Casimir bounds for Ni₁₀ as a ring of 10 with second-neighbour bonds

All 10 sites are Ni²⁺ (s = 1). H = Σ J Sᵢ·Sⱼ over 20 bonds (model values, cm⁻¹):
J = 10 on 1–2, 1–10, 2–3, 3–4, 4–5, 5–6, 6–7, 7–8, 8–9, 9–10
J = 8 on 1–3, 1–9, 2–4, 2–10, 3–5, 4–6, 5–7, 6–8, 7–9, 8–10
Bound E₀, the lowest of its 59,049 energies, by splitting H into solvable pieces.

Bounds are rounded outwards (lower ones down, upper ones up). Gaps, the slack and its shares come from the printed numbers.

If H is a sum of pieces, E₀ is at least the sum of their lowest eigenvalues. S(A) sums the spins on the sites A, so S(A)² = Σ s(s+1) + 2Σ Sᵢ·Sⱼ. Two such spins of sizes a and b, coupled to c (written a ⊗ b → c), have S(A)·S(B) = [c(c+1) − a(a+1) − b(b+1)]/2. Images are under the 20 symmetries generated by (2 10)(3 9)(4 8)(5 7) and (1 2 3 4 5 6 7 8 9 10).

Minimizing each bond, E₀ ≥ −10×10×1×(1 + 1) − 10×8×1×(1 + 1) = −360. That would need S₁·S(2,3,9,10) = −4×2 = −8, below its minimum −5.

A star is a site with some of its neighbours. A linear program shares the couplings among stars:
  4 S₁·S(2,3,9,10) ≥ −4×1×(4 + 1) = −20 [10 images]
  S₁·S(2,10) ≥ −1×(2 + 1) = −3 [10 images]
Pairs in several pieces get their full J: 2×4 + 2×1 = 10 on 1–2; 2×4 = 8 on 1–3 (and pairs equivalent by symmetry). So E₀ ≥ −10×20 − 10×3 = −230. No weights do better: ⟨Sᵢ·Sⱼ⟩ = −1.5 on 1–2, 1–10, 2–3, 3–4, 4–5, 5–6, 6–7, 7–8, 8–9, 9–10; −1 on 1–3, 1–9, 2–4, 2–10, 3–5, 4–6, 5–7, 6–8, 7–9, 8–10 obeys all such inequalities at this energy. But it makes S(1,2,3)² = 6 + 2×(−2×1.5 − 1) = −2, below its minimum 0.

Adding triangles:
  1.5 S₁·S(3,9) ≥ −1.5×1×(2 + 1) = −4.5 [10 images]
  2.5 S(1,2,3)² ≥ 0 [10 images]
Pairs in several pieces get their full J: 2×5 = 10 on 1–2; 5 + 2×1.5 = 8 on 1–3 (and pairs equivalent by symmetry). Subtract the squares' s(s+1) terms, 75×2 = 150. So E₀ ≥ −10×4.5 − 150 = −195. Bicliques such as S(1,2)·S(3,10) gain nothing.

S(A)², S(B)² and S(A)·S(B) commute, so mixed pieces are solvable too, bonded or not:
  3.4 S₁·S(2,3,9,10) + 0.6 S(2,3,9,10)² is least at 1 ⊗ 2 → 1: 3.4×(−3) + 0.6×6 = −6.6 [10 images]
  −0.75 S(1,2)·S(5,8) + 0.4 S(1,2)² + 0.1 S(5,8)² is least at 1 ⊗ 2 → 3: −0.75×2 + 0.4×2 + 0.1×6 = −0.1 [10 images]
  −0.55 S₁·S(4,8) + 0.15 S(4,8)² is least at 1 ⊗ 1 → 2: −0.55×1 + 0.15×2 = −0.25 [10 images]
Pairs in several pieces get their full J: 2×3.4 + 2×1.2 + 0.8 = 10 on 1–2; 2×3.4 + 1.2 = 8 on 1–3; 2×1.2 + 0.2 − 2×0.55 − 2×0.75 = 0 on 1–4; 1.2 + 0.3 − 2×0.75 = 0 on 1–5 (and pairs equivalent by symmetry). Subtract the squares' s(s+1) terms, 37×2 = 74. So E₀ ≥ −10×6.6 − 10×0.1 − 10×0.25 − 74 = −143.5.

Any state's mean energy bounds E₀ from above. A collinear state with 2, 3, 6, 9 down frustrates 1–10, 2–3, 4–5, 5–7, 7–8, 8–10 and gives −6×10 − 8×8 + 2×8 + 4×10 = −68. In a coupled state Sᵢ acts as gᵢS(A) (projection theorem), with g = 1 at first. Joining A to B adds the energy K times the product S(A)·S(B), where K = Σ J gᵢgⱼ over the bonds between them:
  Align S(1,8) to 2: g = 1/2.
  Align S(2,5) to 2: g = 1/2.
  Align S(3,10) to 2: g = 1/2.
  Align S(4,7) to 2: g = 1/2.
  S(4,7) with S₆, 2 ⊗ 1 → 1: product (2 − 6 − 2)/2 = −3, K = 8×(1/2) + 10×(1/2) = 9, energy −27; g scales by (6 − 3)/2 = 3/2 and −1/2.
  S(1,8) with S₉, 2 ⊗ 1 → 1: product (2 − 6 − 2)/2 = −3, K = 8×(1/2) + 10×(1/2) = 9, energy −27; g scales by (6 − 3)/2 = 3/2 and −1/2.
  S(2,5) with S(4,6,7), 2 ⊗ 1 → 1: product (2 − 6 − 2)/2 = −3, K = 2×8×(1/2)×(3/4) + 10×(1/2)×(3/4) + 10×(−1/2)×(1/2) = 7.25, energy −21.75; g scales by (6 − 3)/2 = 3/2 and −1/2.
  S(2,4,5,6,7) with S(3,10), 1 ⊗ 2 → 1: product (2 − 2 − 6)/2 = −3, K = 10×(1/2)×(3/4) + 2×8×(1/2)×(3/4) + 10×(−3/8)×(1/2) = 7.875, energy −23.625; g scales by (2 − 3)/2 = −1/2 and 3/2.
  S(1,8,9) with S(2…7,10), 1 ⊗ 1 → 0: product (0 − 2 − 2)/2 = −2, K = 10×(−3/8)×(3/4) + 2×8×(3/4)×(3/4) + 10×(3/4)×(3/4) + 8×(−1/8)×(3/4) + 10×(3/16)×(3/4) + 8×(−1/2)×(3/16) + 10×(−1/2)×(3/4) = 255/32, energy −15.9375.
So E₀ ≤ −2×27 − 21.75 − 23.625 − 15.9375 = −115.3125, with S = 0.

method | certified E₀ | relative gap to −133.49
20 bonds | ≥ −360.00 | 170%
+ 110 stars | ≥ −230.00 | 72%
+ 10 triangles | ≥ −195.00 | 46%
+ 10 bicliques | ≥ −195.00 | 46%
30 pieces as above | ≥ −143.50 | 7.5%
best mixed pieces found (<0.1 s) | ≥ −142.63 | 6.8%
SDP, ⟨O†O⟩ ≥ 0 for O linear in the spins (5 moments, <0.1 s) | ≥ −191.25 | 43%
SDP, O quadratic (76 moments, <0.1 s) | ≥ −138.21 | 3.5%
collinear | ≤ −68.00 | 49%
coupled | ≤ −115.31 | 14%
matrix-product state (51 multiplets kept, S = 0, 0.8 s) | ≤ −133.49 | 0

Uncertified ⟨Sᵢ·Sⱼ⟩, averaged over images, in the matrix-product state (coupled state in brackets): −0.478 (−0.403) on 1–2, −1.072 (−0.938) on 1–3. The last split's slack, −133.49 + 143.5 = 10.01, divides among its pieces by how far their means in that state (from unrounded correlations) exceed their minima:
piece | mean | minimum | share with images
3.4 S₁·S(2,3,9,10) + 0.6 S(2,3,9,10)² | −6.128 | −6.6 | 47%
−0.75 S(1,2)·S(5,8) + 0.4 S(1,2)² + 0.1 S(5,8)² | 0.30 | −0.1 | 40%
−0.55 S₁·S(4,8) + 0.15 S(4,8)² | −0.12 | −0.25 | 13%